Anticommutation bounds for the Kitaev model in a field on a 10-site fragment of the honeycomb lattice

With Pauli matrices X, Y, Z on 10 sites, H is the sum of
−2XᵢXⱼ on i–j = 1–4, 5–9, 6–7
−3YᵢYⱼ on i–j = 2–3, 4–5, 6–10
−ZᵢZⱼ on i–j = 2–5, 3–6, 4–8, 9–10
−Zᵢ on every site
Bound its lowest eigenvalue E₀.

Bounds, including those on the stars' eigenvalues, are rounded outwards (lower ones down, upper ones up). Percentages come from the printed bounds.

The 20 terms alone give E₀ ≥ −3×2 − 3×3 − 14×1 = −29. If strings P anticommute in pairs, (Σ cP)² = Σ c². Split H into such groups, and add up their minima:
  −2X₁X₄ − Z₁ ≥ −√5
  −2X₅X₉ − 3Y₄Y₅ − Z₂Z₅ ≥ −√14
  −2X₆X₇ − 3Y₆Y₁₀ − Z₆ ≥ −√14
  −3Y₂Y₃ − Z₂ ≥ −√10
  the 10 terms left, one by one, ≥ −10
So E₀ ≥ −√5 − 2×√14 − √10 − 10×1 ≥ −22.882.

Halving some terms between two groups does better:
  −X₁X₄ − 1.5Y₄Y₅ − Z₄ ≥ −√4.25
  −X₁X₄ − Z₄Z₈ ≥ −√2
  −X₅X₉ − 1.5Y₄Y₅ − Z₅ ≥ −√4.25
  −X₅X₉ − Z₉ ≥ −√2
  −X₆X₇ − 1.5Y₆Y₁₀ − Z₃Z₆ ≥ −√4.25
  −X₆X₇ − 1.5Y₆Y₁₀ − Z₆ ≥ −√4.25
  −1.5Y₂Y₃ − Z₂Z₅ ≥ −√3.25
  −1.5Y₂Y₃ − Z₃ ≥ −√3.25
  the 6 terms left, one by one, ≥ −6
So E₀ ≥ −4×√4.25 − 2×√2 − 2×√3.25 − 6×1 ≥ −20.681.

Or split H into stars, each with the field on a site and half of each of its bonds. Their lowest eigenvalues are at least −1.415 for {1,7}, −2.122 for {2,3,10}, −2.346 for {4,5,6}, −1.5 for {8} and −1.803 for {9}, so E₀ ≥ −19.537.

From above, take a stabilizer state with Z₁ = Z₂ = Z₃ = Z₄ = Z₅ = Z₆ = Z₇ = Z₈ = Z₉ = Z₁₀ = +1. Then Z₂Z₅ = Z₂·Z₅ = +1, Z₃Z₆ = Z₃·Z₆ = +1, Z₄Z₈ = Z₄·Z₈ = +1 and Z₉Z₁₀ = Z₉·Z₁₀ = +1. The other 6 terms average 0, as each anticommutes with one of these (X₁X₄ with Z₁, X₅X₉ with Z₅, X₆X₇ with Z₆, Y₂Y₃ with Z₂, Y₄Y₅ with Z₄, Y₆Y₁₀ with Z₆). So E₀ ≤ −14×1 = −14.

Diagonalization certifies −18.54496 ≤ E₀ ≤ −18.54495. Relative to that upper bound, the groups are 12% off, the stars 5.3% and the stabilizer state 25%. A moment bound minimizes ⟨H⟩ requiring only ⟨O†O⟩ ≥ 0, for O in the span of 1 and:
  the 30 single Paulis (75 moments after symmetry): E₀ ≥ −21.107, 14% off
  the 20 terms, knowing only which anticommute (Lovász): E₀ ≥ −19.158, 3.3% off
  the terms, with their true products (173 moments): E₀ ≥ −18.774, 1.2% off
  + all strings on a site or bond (504 moments, 0.2 s): E₀ ≥ −18.5521, 0.039% off
  + products of touching terms (643 moments, 0.3 s): E₀ ≥ −18.54567, 0.0039% off
  + products of any two terms (2869 moments, 10 s): E₀ ≥ −18.54496, <0.001% off

Uncertified means of each type of term:
term | Lovász | last relaxation | a ground state
XX | 0.509 | 0.455 | 0.455
YY | 0.627 | 0.587 | 0.587
ZZ | 0.698 | 0.634 | 0.634
Z | 0.766 | 0.800 | 0.800